Sum-rule bounds on the frontier π polarizability of acenaphthene

Acenaphthene, C₁₂H₁₀, has the SMILES c1cc2CCc3cccc(c1)c23, whose order numbers its heavy atoms. Its heavy atoms are held planar, with these (x, y, z) in Å and their images under x → −x and y → −y: C1 (0, 2.43, −1.32), C2 (0, 2.40, 0.10), C3 (0, 1.18, 0.74), C4 (0, 0.78, 2.21), C9 (0, −1.28, −2.09), C10 (0, 0, −1.46), C12 (0, 0, −0.05), H on C4 (0.88, 1.18, 2.73). The other hydrogens lie on the outer bisectors, with C–H = 1.09 Å. π means odd in x. Ĥ is the Coulomb Hamiltonian of 8 of its 14 valence π electrons (74 electrons in all are frozen) in 9 orbitals: π₄² π₅² π₆² π₇² of Hartree–Fock (RHF) in 6-31G, and the lowest 5 of the 7 virtual π combinations closest to the STO-3G space. Its rounded integrals define a finite-basis problem, not the continuum one. Energies are in Eh, with totals counted from E(RHF) = −460.092 Eh. The Fock levels are π₄ −0.432 (18% each on C1 and C8), π₅ −0.370, π₆ −0.315 (22% on C12), π₇ −0.272 (18% each on C11 and C9), π₈ 0.175 (18% each on C3 and C6), π₉ 0.217 (22% on C10), π₁₀ 0.287, π₁₁ 0.374 and π₁₂ 0.495 (20% on C10). Percentages are uncertified weights of orbitals on atoms and, below, of vectors in excitations i → a of the RHF determinant (only the largest are listed).

ψ is the lowest of 2676 ¹A₁ states (in C₂v). An excited state n, at ω above it, has strength s = |⟨n|Y|ψ⟩|², where Y sums the electrons' coordinates. Bound α_yy = 2Σs/ω, and likewise α_zz, in atomic units, from the sums m_k = Σsωᵏ, which are expectation values in ψ, and a sharp floor under ω. Bounds are rounded outwards. Widths are taken from the printed bounds; other table entries, intermediate steps and diagnostics use unrounded values.

Y takes ψ into 2616 excited ¹B₂ states, as 43% π₇ → π₉ and 42% π₆ → π₈. The lowest (40% π₇ → π₉) has ω ≥ Δ = 0.233. Both ψ and Δ come from an untimed diagonalization, and are then verified. The sums are m₀ = 10.4759, m₁ = 4.06368, m₂ = 1.68704 and m₃ = 0.806999. Putting every ω at Δ gives Unsöld's α_yy ≤ 2m₀/Δ = 20.952/0.233 ≈ 90.0. The mean is a₁ = m₁/m₀ = 0.38791, so by convexity α_yy ≥ 20.952/0.38791 ≈ 54.0. With the variance b₁² = m₂/m₀ − a₁² ≈ 0.01057, the worst case is a 2×2 matrix with elements a₁, b₁ and a* that has one level at Δ. That needs a* = 0.233 + 0.01057/(0.38791 − 0.233) ≈ 0.3012, so α_yy ≤ 20.952/(0.38791 − 0.01057/0.3012) ≈ 59.4. From m₃ the true element is a₂ ≈ 0.9904, and 20.952/(0.38791 − 0.01057/0.9904) ≈ 55.54 is a lower bound again. In general the sums through m_2k fix k Lanczos steps, and α_yy = 2m₀/(a₁ − b₁²/(a₂ − b₂²/…)). As the derivatives of 1/ω alternate in sign, this is too low when cut off after a_k (Gauss), and too high when closed by the a* that puts a pole at Δ (Radau):
k | a_k | b_k | a* | α_yy ≥ | ≤ | width/middle
1 | 0.3879 | 0.1028 | 0.3012 | 54.0 | 59.4 | 9.5%
2 | 0.9904 | 0.2646 | 0.3346 | 55.54 | 55.97 | 0.77%
3 | 1.101 | 0.4809 | 0.5347 | 55.648 | 55.727 | 0.14%
4 | 1.419 | 0.5461 | 0.5702 | 55.668 | 55.685 | 0.031%

The 4 steps take 25 ms. At k = 2, Gauss puts the rounded strengths 10.20 at 0.371 and 0.28 at 1.007, and Radau 0.56 at 0.233, 9.72 at 0.383 and 0.19 at 1.097. The uncertified spectrum's main lines are 9.26 at 0.365 (43% π₆ → π₈), 0.164 at 0.381 (46% π₇ → π₁₀) and 0.261 at 0.387 (32% π₄ → π₉). Radau's pole at Δ gives 8.6% of its bound, but the real level only 0.051% of α_yy. The upper side has 69% of the unrounded slack. The oscillator strengths sum to 2m₁ = 8.13, against 8 active electrons.

Z takes ψ into 2675 excited ¹A₁ states, as 31% π₇ → π₈, 30% π₅ → π₁₀ and 26% π₆ → π₉. The lowest (81% π₇ → π₈) has ω ≥ Δ = 0.297. Here m₀ = 8.074, so α_zz ≤ 16.15/0.297 ≈ 54.4, and then:
k | a_k | b_k | a* | α_zz ≥ | ≤ | width/middle
1 | 0.4327 | 0.1126 | 0.3905 | 37.3 | 40.4 | 8.0%
2 | 0.7705 | 0.3390 | 0.5994 | 38.79 | 39.32 | 1.4%
3 | 0.8425 | 0.4053 | 0.9728 | 39.13 | 39.25 | 0.31%

By each table's last row, the difference α_yy − α_zz lies in [16.418, 16.555], and its sign is settled at k = 1. At a frequency ν < 0.233, 2/ω becomes 1/(ω − ν) + 1/(ω + ν). At k = 4, the ν² coefficient of α_yy lies in [406.4, 408.7], and α_yy(ν) in:
ν | k = 1 | k = 2 | k = 4
0.07 | [55.8, 62.9] | [57.57, 58.21] | [57.735, 57.765]
0.14 | [62.1, 78.3] | [64.6, 66.6] | [64.98, 65.12]
0.21 | [76.4, 187.0] | [81.5, 98.7] | [82.3, 84.1]